Making a bootstrap see the offset charge of a loop of four Josephson junctions

Superconducting islands 1, 2 and 3 and the ground, 0, are joined by the junctions 1–2 (two pairs at a time), 1–3 (flux phase π), 2–0 and 3–0 (area 0.5). A junction of the default area, 1, has capacitance C and Josephson energy 3, in units of e²/2C. H = 4(n − g)ᵀc⁻¹(n − g) + V, where c is the capacitance matrix in units of C, nⱼ = −i ∂/∂φⱼ counts Cooper pairs, with no cut-off, the offset charges are g = (0.2, 0.5, 0.5), and
  V = −3 cos φ₂ − 1.5 cos φ₃ + 3 cos(φ₁ − φ₃) − 3 cos(2φ₁ − 2φ₂).
Bound the ground energy E₀.

Bounds, including those on the charging energy and ε, are rounded outwards (lower ones down, upper ones up). Gaps and percentages come from the printed numbers.

Here c = [2, −1, −1; −1, 2, 0; −1, 0, 1.5], so the charging energy at g = 0 is 4.8n₁² + 4.8n₁n₂ + 6.4n₁n₃ + 3.2n₂² + 3.2n₂n₃ + 4.8n₃². With the offsets it is 4.8n₁² + 4.8n₁n₂ + 6.4n₁n₃ + 3.2n₂² + 3.2n₂n₃ + 4.8n₃² − 7.52n₁ − 5.76n₂ − 7.68n₃ + 4.112. With uⱼ = exp(iφⱼ), n − g has the same commutators as n, so squares alone can't prove more than the ground energy at g = 0. But charges are integers, which makes each of these products P nonnegative:
  n₁(n₁ − 1), n₂(n₂ − 1), n₃(n₃ − 1), (n₁ + n₂)(n₁ + n₂ − 1), (n₁ + n₃)(n₁ + n₃ − 1), (n₂ + n₃ − 1)(n₂ + n₃ − 2), (n₁ − n₃)(n₁ − n₃ + 1), (n₁ − n₂)(n₁ − n₂ + 1), (n₂ − n₃)(n₂ − n₃ − 1), (n₁ + n₂ + n₃ − 1)(n₁ + n₂ + n₃ − 2)

Subtracting
  0.1n₃(n₃ − 1)
leaves the charging energy 4.8n₁² + 4.8n₁n₂ + 6.4n₁n₃ + 3.2n₂² + 3.2n₂n₃ + 4.7n₃² − 7.52n₁ − 5.76n₂ − 7.58n₃ + 4.112, which is at least 0.025 for all real n. Its offset can only raise the energy, so E₀ ≥ 0.025 + min ε, where ε is the local energy of any exp F under 4.8n₁² + 4.8n₁n₂ + 6.4n₁n₃ + 3.2n₂² + 3.2n₂n₃ + 4.7n₃² + V. Take
  F = 0.5 cos φ₂ + 0.2 cos φ₃ − 0.5 cos(φ₁ − φ₃) + 0.2 cos(2φ₁ − 2φ₂)
  ∂₁F = 0.5 sin(φ₁ − φ₃) − 0.4 sin(2φ₁ − 2φ₂)
  ∂₂F = −0.5 sin φ₂ + 0.4 sin(2φ₁ − 2φ₂)
  ∂₃F = −0.2 sin φ₃ − 0.5 sin(φ₁ − φ₃)
  ε = −1.1375 + 0.15 cos φ₁ − 1.4 cos φ₂ − 0.56 cos φ₃ + 1.45 cos(φ₁ − φ₃) + 0.4 cos 2φ₂ + 0.16 cos(φ₂ + φ₃) − 0.16 cos(φ₂ − φ₃) + 0.094 cos 2φ₃ − 0.16 cos(2φ₁ − φ₂) − 0.2 cos(φ₁ + φ₂ − φ₃) − 0.15 cos(φ₁ − 2φ₃) + 0.2 cos(φ₁ − φ₂ − φ₃) + 0.3875 cos(2φ₁ − 2φ₃) − 0.44 cos(2φ₁ − 2φ₂) + 0.16 cos(φ₁ − 2φ₂ + φ₃) + 0.128 cos(2φ₁ − 2φ₂ + φ₃) − 0.128 cos(2φ₁ − 2φ₂ − φ₃) + 0.16 cos(2φ₁ − 3φ₂) − 0.16 cos(3φ₁ − 2φ₂ − φ₃) + 0.256 cos(4φ₁ − 4φ₂)
A sum of squares proves ε ≥ −4.3, so E₀ ≥ −4.275. On the charge states (−1, 1, 1), (0, 0, 1), (0, 1, 0), (0, 1, 1), (1, 0, 0), (1, 1, 0),
  H = [2.992, 0, 1.5, 0, 0, 0; 0, 1.232, 0, −1.5, 1.5, 0; 1.5, 0, 1.552, −0.75, 0, 0; 0, −1.5, −0.75, 1.872, 0, 1.5; 0, 1.5, 0, 0, 1.392, −1.5; 0, 0, 0, 1.5, −1.5, 3.632],
and the vector (−0.09, 1, 0.26, 0.79, −0.86, −0.51) gives E₀ ≤ −1.2.

Level L imposes ⟨O†O⟩ ≥ 0 on products of up to L of V's exponentials, or up to L − 1 and one charge, and ⟨O†PO⟩ ≥ 0 on products of up to L − 1. The duals are checked exactly. The gap is the distance to the best upper bound, relative to the shift E₀(g) − E₀(0) ≈ 0.219.

L | free moments | lower bound without P | with P | gap | seconds
1 | 41 | −4.20 | −4.20 | 7.1 | 0.07
2 | 468 | −2.9980 | −2.8702 | 1.1 | 19

A trial state with all |nⱼ| ≤ 9 gives E₀ ≤ −2.64. At g = 0, the last bound without P and a similar trial state put E₀(0) in [−2.9980, −2.8665], so these bounds don't prove that the shift is positive. At level 2 the heaviest term with P is about 1.0 O†PO, with P = n₃(n₃ − 1) and O ≈ 1 − 0.1u₃ − 0.1u₃⁻¹ + 0.2u₁u₃⁻¹ + 0.2u₁⁻¹u₃, rounded to tenths and without any smaller terms.

kept at level 2 (selected cases) | lower bound | part of the full gain
no P | −2.9980 | 0%
only ⟨P⟩ ≥ 0 | −2.9980 | 0%
only single islands' P | −2.9131 | 66.4%
only P = n₁(n₁ − 1) | −2.9962 | 1.4%
only P = n₂(n₂ − 1) | −2.9757 | 17.4%
only P = n₃(n₃ − 1) | −2.9332 | 50.7%
only P = (n₁ + n₂)(n₁ + n₂ − 1) | −2.9944 | 2.8%
only P = (n₁ + n₃)(n₁ + n₃ − 1) | −2.9369 | 47.8%
only P = (n₂ + n₃ − 1)(n₂ + n₃ − 2) | −2.9980 | 0%
only P = (n₁ + n₂ + n₃ − 1)(n₁ + n₂ + n₃ − 2) | −2.9873 | 8.4%
everything | −2.8702 | 100%

The last optimum without P has ⟨n⟩ = g, and its least ⟨P⟩ is ⟨n₃(n₃ − 1)⟩ = 0.026, so ⟨P⟩ ≥ 0 by itself doesn't exclude it.

As the first offset varies:

g₁ | E₀, from level 2 and a trial state
0 | [−2.85, −2.59]
0.1 | [−2.86, −2.61]
0.3 | [−2.88, −2.68]
0.4 | [−2.88, −2.71]